Two bosons in a quartic double well, in one dimension

Two bosons (ħ = m = 1) move in the continuum on the whole line, in the potential v(x) = 0.02x⁴ − 0.16x². They have the Gaussian repulsion w(r) = exp(−r²). E is the lowest level, and E′ the second level.

Bounds, including those on v, orbital energies and Onsager's cost, are rounded outwards (lower ones down, upper ones up); a tiny safety margin can shift even round values. Gaps come from the printed numbers.

Cutting the line at ±6 with Neumann conditions can only lower E, and v ≥ 20.159 outside. With one or two particles out there, their repulsion dropped and the rest bounded as below, the energy is at least −0.064 + 20.159 = 20.095 or 2 × 20.159 = 40.318. So a lower bound for |x| < 6 holds on the whole line, up to 20.095.

Inside the cuts, orbitals 1 to 5 have energies of at least −0.064, 0.129, 0.637, 1.199, 1.856. Dropping w gives E ≥ −2 × 0.064 = −0.128.

Onsager: w is positive definite, so the two particles with countercharges 0.6 and 0.6 at −1.5 and 1.5 have energy ≥ 0, self-terms included. In place of their repulsion, v gains 0.6w(|x + 1.5|) + 0.6w(|x − 1.5|), at a cost of ½(2 + 0.6² + 0.6²)w(0) + 0.36w(3) ≤ 1.361. The new levels inside the cuts give E ≥ 2 × 0.295 − 1.361 = −0.771, worse than dropping w.

A preliminary trial state gives E ≤ 0.04. Bazley's inequality w ≥ P[P(w + c)⁻¹P]⁻¹P − c holds for any projection P and shift c > 0. If P keeps the orbital products with energy under the cutoff 0.04 + c, all others stay at or above 0.04, and a finite matrix gives the bound. For the orbitals (1,1) alone, ⟨w⟩ ≈ 0.299 would become 1/3.131 − 0.2 ≈ 0.119 at c = 0.2. The cutoff 0.24 keeps (1,1) and (1,2), where 1/(w + 0.2) ≈ [[3.131, 0], [0, 2.225]]. From unrounded entries and orbital energies, H becomes [[−0.008, 0], [0, 0.315]], which gives −0.008. The final trial state's main configurations in the first eight orbitals have these uncertified weights.
orbitals | energy | in that matrix's lowest state | in the final trial state
(1,1) | −2 × 0.064 = −0.128 | 1.0000 | 0.8117
(2,2) | 2 × 0.129 = 0.258 | left out | 0.1624
(1,3) | −0.064 + 0.637 = 0.573 | left out | 0.0200
(3,3) | 2 × 0.637 = 1.274 | left out | 0.0036
(2,4) | 0.129 + 1.199 = 1.328 | left out | 0.0017
(4,4) | 2 × 1.199 = 2.398 | left out | 0.0003
(3,5) | 0.637 + 1.856 = 2.493 | left out | 0.0002
all others | – | under 0.0005 | 0.0001

Rayleigh–Ritz with walls at ±6 gives upper bounds, and gaps are relative to w's effect, 0.167.
c | cutoff | Neumann states | lower | upper | gap | time
0.2 | 0.24 | 2 | −0.01 | 0.18 | 114% | 40 ms
1 | 1.04 | 5 | 0.034 | 0.049 | 9.0% | 40 ms
3 | 3.04 | 15 | 0.03898 | 0.03961 | 0.38% | 40 ms
7 | 7.04 | 43 | 0.0391422 | 0.0391497 | 0.0045% | 50 ms
So 0.0391422 ≤ E ≤ 0.0391497. The trial state has ⟨w⟩ ≈ 0.0803 and largest natural occupations 1.661, 0.328, 0.010, 0.001.

The same method encloses the other states.
state | bound without w (inside the cuts) | main orbitals and weight | lower | upper | minus E
second level | 0.065 | (1,2), 89% | 0.4320195 | 0.4320217 | [0.3928698, 0.3928795]
third level | 0.258 | (2,2), 72% | 0.5612000 | 0.5612023 | [0.5220503, 0.5220601]

Other repulsions give:
w | E | E′ − E
0.1 exp(−r²) | [−0.09890, −0.09889] | [0.21044, 0.21046]
0.25 exp(−r²) | [−0.06279, −0.06278] | [0.23969, 0.23971]
0.5 exp(−r²) | [−0.01684, −0.01683] | [0.29235, 0.29238]
1.5 exp(−r²) | [0.07022, 0.07023] | [0.46845, 0.46847]